A three-state model of the O1–C2 π bond order in oxazole, bounded by hand

Oxazole, C₃H₃NO, is the planar ring O–CH–N–CH–CH, numbered 1 to 5 in that order. The ring atoms lie on a circle in the yz plane, with z pointing from its centre to O1 and numbers increasing from +z towards +y, and outside bonds are radial. It has O1–C2 = 1.35, C2–N3 = 1.30, N3–C4 = 1.37, C4–C5 = 1.38, C5–O1 = 1.34 and C–H = 1.09 Å. Take the Coulomb Hamiltonian Ĥ of 6 π electrons (30 more are frozen) in 5 orbitals: π₁² π₂² π₃² of Hartree–Fock (RHF) in cc-pVDZ, and the 2 virtual π combinations closest to the STO-3G space. A is the O1–C2 π bond order, ½(u†v + v†u) summed over spin, for their atomic p_x orbitals u and v. Atomic orbitals are the valence STO-3G functions, projected on the active orbitals and Löwdin-orthogonalized.

Keep only the RHF determinant Φ and the normalized parts π₃² → π₄² of ĤΦ and π₂ → π₄ of AΦ. In that order, rounding defines a finite model. With rows separated by semicolons, the energy above Φ's, in 0.01 Eh, is
H = [0, 8, 0; 8, 66, 2; 0, 2, 47],
and A = 0.4602 + 0.01B, with
B = [0, 0, 29; 0, −58, 0; 29, 0, −10].
Enclose ⟨B⟩ in the lowest eigenvector ψ of H, whose eigenvalue is E₀. Bounds are rounded outwards.

The bounds on s² and 2sΔ, and the second proof's energy U, are rounded up before they are used. Widths and the percentage come from the printed numbers.

Without its first row and column, H has Gershgorin discs that start at 66 − 2 = 64 and 47 − 2 = 45. By interlacing, its second eigenvalue is at least β = 45. The discs of B give −58 ≤ B ≤ 29. A trial vector with mean energy U and variance σ² is within an angle of ψ whose sine s obeys s² ≤ σ²/(σ² + (β − U)²). If B has mean b and variance Δ² in it, splitting ψ along and across it gives b − 2sΔ − s²(b + 58) ≤ ⟨B⟩ ≤ b + 2sΔ + s²(29 − b).

Φ itself has U = b = 0, σ² = 8² = 64 and Δ² = 29² = 841. So s² ≤ 64/(64 + 45²) ≈ 0.0307, 2sΔ ≤ 10.2, and ⟨B⟩ lies in [−12, 12].

First-order perturbation theory gives (1, −8/66, 0/47), and 20 times that rounds to v = (20, −2, 0). Then v·v = 404, Hv = (−16, 28, −4) and Bv = (0, 116, 580), so U = −376/404 ≈ −0.93069, σ² = 1056/404 − U² ≈ 1.7477, b = −232/404 ≈ −0.574 and Δ² = 349856/404 − b² ≈ 865.7. So s² ≤ 1.7477/(1.7477 + 45.931²) ≈ 0.000828, 2sΔ ≤ 1.70, and ⟨B⟩ lies in [−2.4, 1.2].

Correcting each entry but the first by its residual over H_ii − U gives (20, −2 − 26.1/66.9, 4/47.9), and 5 times that rounds to v = (100, −12, 0). Then v·v = 10144, Hv = (−96, 8, −24) and Bv = (0, 696, 2900), so U = −9696/10144 ≈ −0.9558360, σ² = 9856/10144 − U² ≈ 0.057986, b = −8352/10144 ≈ −0.823 and Δ² = 8894416/10144 − b² ≈ 876.1. So s² ≤ 0.057986/(0.057986 + 45.956²) ≈ 2.75×10⁻⁵, 2sΔ ≤ 0.311, and ⟨B⟩ lies in [−1.14, −0.51].

Correcting each entry but the first by its residual over H_ii − U gives (100, −12 + 3.5/67, 24/48), and 5 times that rounds to v = (500, −60, 3). Then v·v = 253609, Hv = (−480, 46, 21) and Bv = (87, 3480, 14470), so U = −242697/253609 ≈ −0.95697314, σ² = 232957/253609 − U² ≈ 0.0027700, b = −121890/253609 ≈ −0.481 and Δ² = 221498869/253609 − b² ≈ 873.2. So s² ≤ 0.0027700/(0.0027700 + 45.957²) ≈ 1.32×10⁻⁶, 2sΔ ≤ 0.0679, and ⟨B⟩ lies in [−0.55, −0.41].

A second proof needs no gap. If H + λB − L is positive, its mean in ψ gives λ⟨B⟩ ≥ L − E₀ ≥ L − U, with U = −0.95697 from the last v. Each L is just under the lowest eigenvalue of H + λB, found numerically, at the best of 12 round λ of each sign. For λ = 0.002 and L = −0.95817 that matrix is [0.95817, 8, 0.058; 8, 66.84217, 2; 0.058, 2, 47.93817]. Eliminating from the last row up, exactly but shown rounded, leaves [0.9581, 7.99758; 7.99758, 66.758729], and finally 0.9581 − 7.99758²/66.758729 ≈ 4×10⁻⁶. All pivots are positive, so ⟨B⟩ ≥ (−0.95817 + 0.95697)/0.002 = −0.6.

For λ = −0.002 and L = −0.95604 that matrix is [0.95604, 8, −0.058; 8, 67.07204, 2; −0.058, 2, 47.97604]. Eliminating from the last row up, exactly but shown rounded, leaves [0.95597, 8.002418; 8.002418, 66.988665], and finally 0.95597 − 8.002418²/66.988665 ≈ 7×10⁻⁶. All pivots are positive, so ⟨B⟩ ≤ (−0.95604 + 0.95697)/(−0.002) = −0.465.

The overlap of the first proof's intervals is 3.4 times narrower than the second's interval. Together they put ⟨B⟩ in [−0.55, −0.51], and this model's ⟨A⟩ in [0.4547, 0.4551]. Diagonalization (uncertified) gives E₀ = −0.95703, a second eigenvalue of 46.8 against β = 45, and ⟨B⟩ = −0.533, of whose size the width is 7.5%. With all ¹A′ states of these orbitals, ⟨A⟩ would be 0.439; the bounds cover neither the truncation nor the rounding.